A spin glass with unequal bonds on the honeycomb lattice, repeating every 18 sites

The infinite honeycomb lattice consists of the integer points (x, y) with x − y not divisible by 3, with metric R² = x² + xy + y². Spins σ = ±1 have H = −Σ J σσ′, with bonds on the pairs at R² = 1. The couplings have periods (3,3) and (−3,6). A cell's sites are a (1,0), b (0,1), c (2,1), d (0,2), e (1,2), f (3,2), g (−1,3), h (1,3), i (2,3), j (−1,4), k (0,4), l (2,4), m (−2,5), n (0,5), o (1,5), p (−1,6), q (1,6), r (0,7). Two letters name a bond, which may cross into the next cell. Unless listed, J = 1.

Sample 1: J = −1 on cr; J = −2 on bd, bl; J = 2 on ab, de, dg; J = −3 on lo; J = 3 on eh, fr, kn, np.
Sample 2: J = −1 on bd, de, fi; J = −2 on ab; J = 2 on ce, cr, eh, gq, il, oq; J = 3 on cp, dg, gj, qr.
Sample 3: J = −1 on ab, eh, fr; J = −2 on lo; J = 2 on ap, bd, de, fm, kn; J = −3 on bl, jk; J = 3 on fi.
Sample 4: J = −1 on ap, bl, fi, il; J = −2 on ab; J = 2 on cp, de, eh, np; J = 3 on ce, fr, hi, kn, qr.

Bound each sample's ground-state energy per cell, E₀, over all configurations of the infinite lattice.

Per cell, E = −S + 2W, where S is the sum of the strengths |J|, and W is that sum over the broken (positive) terms. A loop with a negative product of J is frustrated: it must break a bond. If such loops are weighted so that those through each term add to at most its strength, their total weight is at most W. Those tried here repeat no letter, and loops must close in the infinite lattice.

Sample 1 has S = 42. Its shortest candidates have 6 terms (abdecp, ablifm, bdgqol, cehifr, cpnoqr, hilonk), and the best weights give W ≥ 3.
The certificate puts weight 1 on abdecp, bdgqol, hilonk. So E₀ ≥ −42 + 2·3 = −36.
Setting σ = −1 only on a, b, c, l, q, r, and reversing all spins with each step of (3,3) or (−3,6), breaks ce, il, oq, so W = 3 and E₀ = −36. A ground state can break terms with spare strength only at zero density, and here these are ab, am, bl, cr, de, dg, eh, fi, fm, fr, gj, jk, jm, kn, lo, np, qr.

Sample 2 has S = 42. Its shortest candidates have 6 terms (abdecp, bdgqol, cehifr, dehkjg), and the best weights give W ≥ 3.
The certificate puts weight 1 on bdgqol, cehifr, dehkjg. So E₀ ≥ −42 + 2·3 = −36.
Setting σ = +1 only on b, i, l breaks de, hi, lo, so W = 3 and E₀ = −36. Strength is spare on ab, am, ap, ce, cp, cr, dg, fm, gj, gq, il, jm, kn, no, np, oq, qr.

Sample 3 has S = 39. Its shortest candidates have 6 terms (abdecp, amjknp, fmjgqr, hilonk), and the best weights give W ≥ 3.
The certificate puts weight 1 on amjknp, abdecp, hilonk. So E₀ ≥ −39 + 2·3 = −33.
Setting σ = −1 only on a, f, h, i, k, l, m, n, p breaks cp, jm, no, so W = 3 and E₀ = −33. Strength is spare on bd, bl, cr, de, dg, eh, fi, fm, fr, gj, gq, jk, lo, oq, qr.

Sample 4 has S = 42. Its shortest candidates have 6 terms (amjknp, bdgqol, cehifr, hilonk), and the best weights give W ≥ 3.
The certificate puts weight 1 on amjknp, bdgqol, cehifr. So E₀ ≥ −42 + 2·3 = −36.
Setting σ = +1 only on a, l breaks am, fi, lo, so W = 3 and E₀ = −36. Strength is spare on ab, ce, cp, de, eh, fm, fr, gj, hi, hk, il, kn, no, np, qr.

All this took 0.1 s.